Anticommuting sets for the Majorana–Hubbard model on a graph of eight sites and ten bonds

The γᵢ are Hermitian, with γᵢγⱼ + γⱼγᵢ = 2δᵢⱼ, and act on 16 states, of both fermion parities. A string is a Hermitian product such as iγ₁γ₂, and squares to 1. Enclose the lowest eigenvalue E₀ of
  H = iγ₁γ₂ − 2iγ₁γ₃ − 2iγ₂γ₄ + iγ₃γ₄ + iγ₃γ₅ + 2iγ₄γ₆ + 2iγ₄γ₇ + 2iγ₅γ₇ + iγ₆γ₈ + iγ₇γ₈ − 2γ₁γ₂γ₃γ₄ − 2γ₃γ₄γ₅γ₇ − 2γ₄γ₆γ₇γ₈

Bounds are rounded outwards (lower ones down, upper ones up). Percentages come from the rounded numbers as printed.

Giving each term its own lowest eigenvalue, E₀ ≥ −21. These terms anticommute:
  iγ₁γ₂ with iγ₁γ₃, iγ₂γ₄
  iγ₁γ₃ with iγ₃γ₄, iγ₃γ₅, γ₃γ₄γ₅γ₇
  iγ₂γ₄ with iγ₃γ₄, iγ₄γ₆, iγ₄γ₇, γ₃γ₄γ₅γ₇, γ₄γ₆γ₇γ₈
  iγ₃γ₄ with iγ₃γ₅, iγ₄γ₆, iγ₄γ₇, γ₄γ₆γ₇γ₈
  iγ₃γ₅ with iγ₅γ₇, γ₁γ₂γ₃γ₄
  iγ₄γ₆ with iγ₄γ₇, iγ₆γ₈, γ₁γ₂γ₃γ₄, γ₃γ₄γ₅γ₇
  iγ₄γ₇ with iγ₅γ₇, iγ₇γ₈, γ₁γ₂γ₃γ₄
  iγ₅γ₇ with iγ₇γ₈, γ₄γ₆γ₇γ₈
  iγ₆γ₈ with iγ₇γ₈
  iγ₇γ₈ with γ₃γ₄γ₅γ₇
  γ₁γ₂γ₃γ₄ with γ₄γ₆γ₇γ₈
A sum Σ aP of mutually anticommuting strings squares to Σ a², so it is at least −√(Σ a²). Splitting the terms into such groups,
  −2iγ₁γ₃ + iγ₃γ₄ + iγ₃γ₅ ≥ −√(4 + 1 + 1) = −√6
  −2iγ₂γ₄ + 2iγ₄γ₆ − 2γ₃γ₄γ₅γ₇ ≥ −√(4 + 4 + 4) = −2√3
  −2γ₁γ₂γ₃γ₄ − 2γ₄γ₆γ₇γ₈ ≥ −√(4 + 4) = −2√2
  2iγ₄γ₇ + 2iγ₅γ₇ + iγ₇γ₈ ≥ −√(4 + 4 + 1) = −3
  iγ₁γ₂ + iγ₆γ₈ ≥ −2 (term by term)
and E₀ ≥ −5 − 2√2 − 2√3 − √6 ≥ −13.7421.

Putting a = ⟨P⟩ gives Σ⟨P⟩² ≤ 1 on any such set. These inequalities can be added with weights, even where the sets overlap. The weighted sets
  2 × {iγ₁γ₂, iγ₁γ₃}
  3 × {iγ₁γ₃, iγ₃γ₄, iγ₃γ₅}
  4 × {iγ₄γ₆, iγ₄γ₇, γ₁γ₂γ₃γ₄}
  5 × {iγ₂γ₄, iγ₄γ₆, γ₃γ₄γ₅γ₇}
  2 × {iγ₄γ₇, iγ₅γ₇, iγ₇γ₈}
  2 × {iγ₆γ₈, iγ₇γ₈}
  1 × {iγ₂γ₄, iγ₃γ₄, γ₄γ₆γ₇γ₈}
  1 × {γ₁γ₂γ₃γ₄, γ₄γ₆γ₇γ₈}
  3 × {iγ₅γ₇, γ₄γ₆γ₇γ₈}
add up to 2⟨iγ₁γ₂⟩² + 5⟨iγ₁γ₃⟩² + 6⟨iγ₂γ₄⟩² + 4⟨iγ₃γ₄⟩² + 3⟨iγ₃γ₅⟩² + 9⟨iγ₄γ₆⟩² + 6⟨iγ₄γ₇⟩² + 5⟨iγ₅γ₇⟩² + 2⟨iγ₆γ₈⟩² + 4⟨iγ₇γ₈⟩² + 5⟨γ₁γ₂γ₃γ₄⟩² + 5⟨γ₃γ₄γ₅γ₇⟩² + 5⟨γ₄γ₆γ₇γ₈⟩² ≤ 23. By Cauchy–Schwarz, with each squared coupling divided by its coefficient in that sum,
  ⟨H⟩² ≤ 23·(1/2 + 4/5 + 4/6 + 1/4 + 1/3 + 4/9 + 4/6 + 4/5 + 1/2 + 1/4 + 4/5 + 4/5 + 4/5) = 3151/18,
so E₀ ≥ −13.2309.

For an upper bound, start from the state with iγ₁γ₃ = iγ₂γ₄ = 1, iγ₅γ₇ = iγ₆γ₈ = −1. With c = cos θ and s = sin θ, U = exp(iθG/2) has U†PU = cP + i·sPG if P anticommutes with G. Apply U in turn for
  G = iγ₂γ₇, c₁ = 4/5, s₁ = 3/5
  G = iγ₂γ₃, c₂ = 4/5, s₂ = 3/5
  G = iγ₃γ₇, c₃ = 24/25, s₃ = 7/25
  G = iγ₂γ₆, c₄ = 24/25, s₄ = 7/25
Only products of the fixed strings have nonzero means in the starting state, so ⟨iγ₁γ₂⟩ = −s₂c₄ = −72/125, ⟨iγ₁γ₃⟩ = c₂c₃ = 96/125, ⟨iγ₂γ₄⟩ = c₁c₂c₄ = 384/625, ⟨iγ₃γ₄⟩ = c₁s₂c₃ − s₁s₃ = 183/625, ⟨iγ₃γ₅⟩ = −s₁s₂c₃ − c₁s₃ = −356/625, ⟨iγ₄γ₆⟩ = −c₁c₂s₄ = −112/625, ⟨iγ₄γ₇⟩ = −s₁c₃ − c₁s₂s₃ = −444/625, ⟨iγ₅γ₇⟩ = −c₁c₃ + s₁s₂s₃ = −417/625, ⟨iγ₆γ₈⟩ = −c₄ = −24/25, ⟨iγ₇γ₈⟩ = 0, ⟨γ₁γ₂γ₃γ₄⟩ = c₁c₃c₄ − s₁s₂s₃c₄ = 10008/15625, ⟨γ₃γ₄γ₅γ₇⟩ = s₂ = 3/5, ⟨γ₄γ₆γ₇γ₈⟩ = s₁c₃c₄ + c₁s₂s₃c₄ = 10656/15625. This gives ⟨H⟩ = −72/125 − 2·(96/125) − 2·(384/625) + 183/625 − 356/625 + 2·(−112/625) + 2·(−444/625) + 2·(−417/625) − 24/25 − 2·(10008/15625) − 2·(3/5) − 2·(10656/15625) ≤ −11.5361.

Hence −13.2309 ≤ E₀ ≤ −11.5361, a gap of 15% of the trial energy's depth below the spectrum's mean (at 0). Numerically (uncertified) E₀ ≈ −11.6024, so the lower bound has 96% of the slack. In the numerical ground state the sets have Σ⟨P⟩² ≈ 0.95, 0.99, 0.96, 0.82, 0.95, 0.94, 0.94, 0.90, 0.93. Equality in the bound would need, among other things, ⟨iγ₃γ₄⟩ ≈ −0.43, ⟨iγ₇γ₈⟩ ≈ −0.43 and ⟨iγ₄γ₆⟩ ≈ −0.39, where that state has 0.35, 0.04 and −0.21.